Free energy of the spin-½ Kitaev model on the hyperhoneycomb lattice at T = 3

The infinite hyperhoneycomb lattice has sites A, B, C and D in each cell (x,y,z). With a bare letter meaning cell 0, the bonds of type 1 are the translates of A–B and C–D; those of type 2 are the translates of A–B(0,−1,0) and C–D(−1,0,0); those of type 3 are the translates of A–D(0,0,−1) and B–C. Each site has Pauli matrices X, Y, Z, and H is the sum of XᵢXⱼ over bonds of type 1, YᵢYⱼ over bonds of type 2 and ZᵢZⱼ over bonds of type 3. Bound f = −T ln tr e^(−H/T) per site.

Bounds are rounded outwards (lower ones down, upper ones up). Gaps and their scale Δ come from the printed numbers, and Δ is rounded up.

Cover the lattice with copies of a tile of N sites. The product of their Gibbs states gives Nf ≤ −T ln tr e^(−H_tile/T) + ⟨cut bonds⟩ (Gibbs–Bogoliubov). For a lower bound, put bonds related by H's symmetries in one class, and divide each coupling in the tile by the share of its class that the tiles keep. H is then the mean of that tiling's symmetric images, and as f is concave in H, Nf is at least the scaled tile's free energy.

The tile 1 = A, 2 = B, 3 = C, 4 = D has these levels.
even number of ↓: −√5 (×2), −1 (×2), 1 (×2), √5 (×2)
odd number of ↓: −√5 (×2), −1 (×2), 1 (×2), √5 (×2)
The trace is 4e^(0.74536) + 4e^(1/3) + 4e^(−1/3) + 4e^(−0.7454) ≈ 18.776, and the cut bonds average zero, so f ≤ −2.1994. Scaling 1–2, 2–3, 3–4 by 2 makes the trace 4e^(1.49071) + 4e^(2/3) + 4e^(−2/3) + 4e^(−1.491) ≈ 28.506, so f ≥ −2.5126.

These are the bounds from the most compact tiles found, with times that leave out that search.
N | bonds kept | f ≥ | f ≤ | time
4 | 3 of 6 | −2.5126 | −2.1994 | 0.01 s
8 | 7 of 12 | −2.4552 | −2.2179 | 0.02 s

Now order the sites by z, then y, then x, then letter. Give each a shield, a few earlier sites, and let h be its bonds to earlier sites. By strong subadditivity, f is at least the mean over sites of ⟨h⟩ − T[S(site and shield) − S(shield)]. Each term alone is at least −T ln λmax(R), where R is e^(−h/T) traced over the site.
A has the earlier neighbours B(0,−1,0), D(0,0,−1), and R = 2.226. Its shield then grows by D(−1,0,0), D(0,1,−1).
B has the earlier neighbour A, and R = 2.112. Its shield then grows by D(−1,0,0), D(0,1,−1), D(0,2,−1).
C has the earlier neighbours B, D(−1,0,0), and R = 2.226. Its shield then grows by D(0,−1,0), D(1,1,−1).
D has the earlier neighbour C, and R = 2.112. Its shield then grows by D(0,−1,0), D(1,1,−1), B(1,−1,0).
So −(3/4) ln(2.226 × 2.112 × 2.226 × 2.112) gives f ≥ −2.33. The Markov entropy decomposition instead minimizes that mean over density matrices that agree wherever their images under H's symmetries overlap, with shields grown to k sites. Its gap to the best tiling's f ≤ −2.2179 is given relative to Δ = 0.243, the most that the best lower bound lets f lie below −T ln 2.
k | unknown averages | f ≥ | gap/Δ | time
1 | 8 | −2.3221 | 43% | 0.07 s
2 | 15 | −2.3221 | 43% | 0.07 s
3 | 119 | −2.3221 | 43% | 0.1 s
4 | 469 | −2.3221 | 43% | 0.5 s

These are some uncertified averages in the density matrices that attain those bounds.
average | k = 1 | k = 2 | k = 4
⟨XX⟩ on A, B | −0.316 | −0.316 | −0.316
⟨ZZ⟩ on A, D(0,0,−1) | −0.310 | −0.310 | −0.310

For comparison, the high-temperature series −T ln 2 − (3/4)T⁻¹ + (5/8)T⁻³ is no bound. It is set beside the bounds on f here.
T | k = 3 ≥ | tiles ≤ | series
12 | −8.381 | −8.354 | −8.380
6 | −4.283 | −4.230 | −4.281
3 | −2.323 | −2.217 | −2.306
3/2 | −1.488 | −1.284 | −1.355
3/4 | −1.229 | −0.887 | −0.038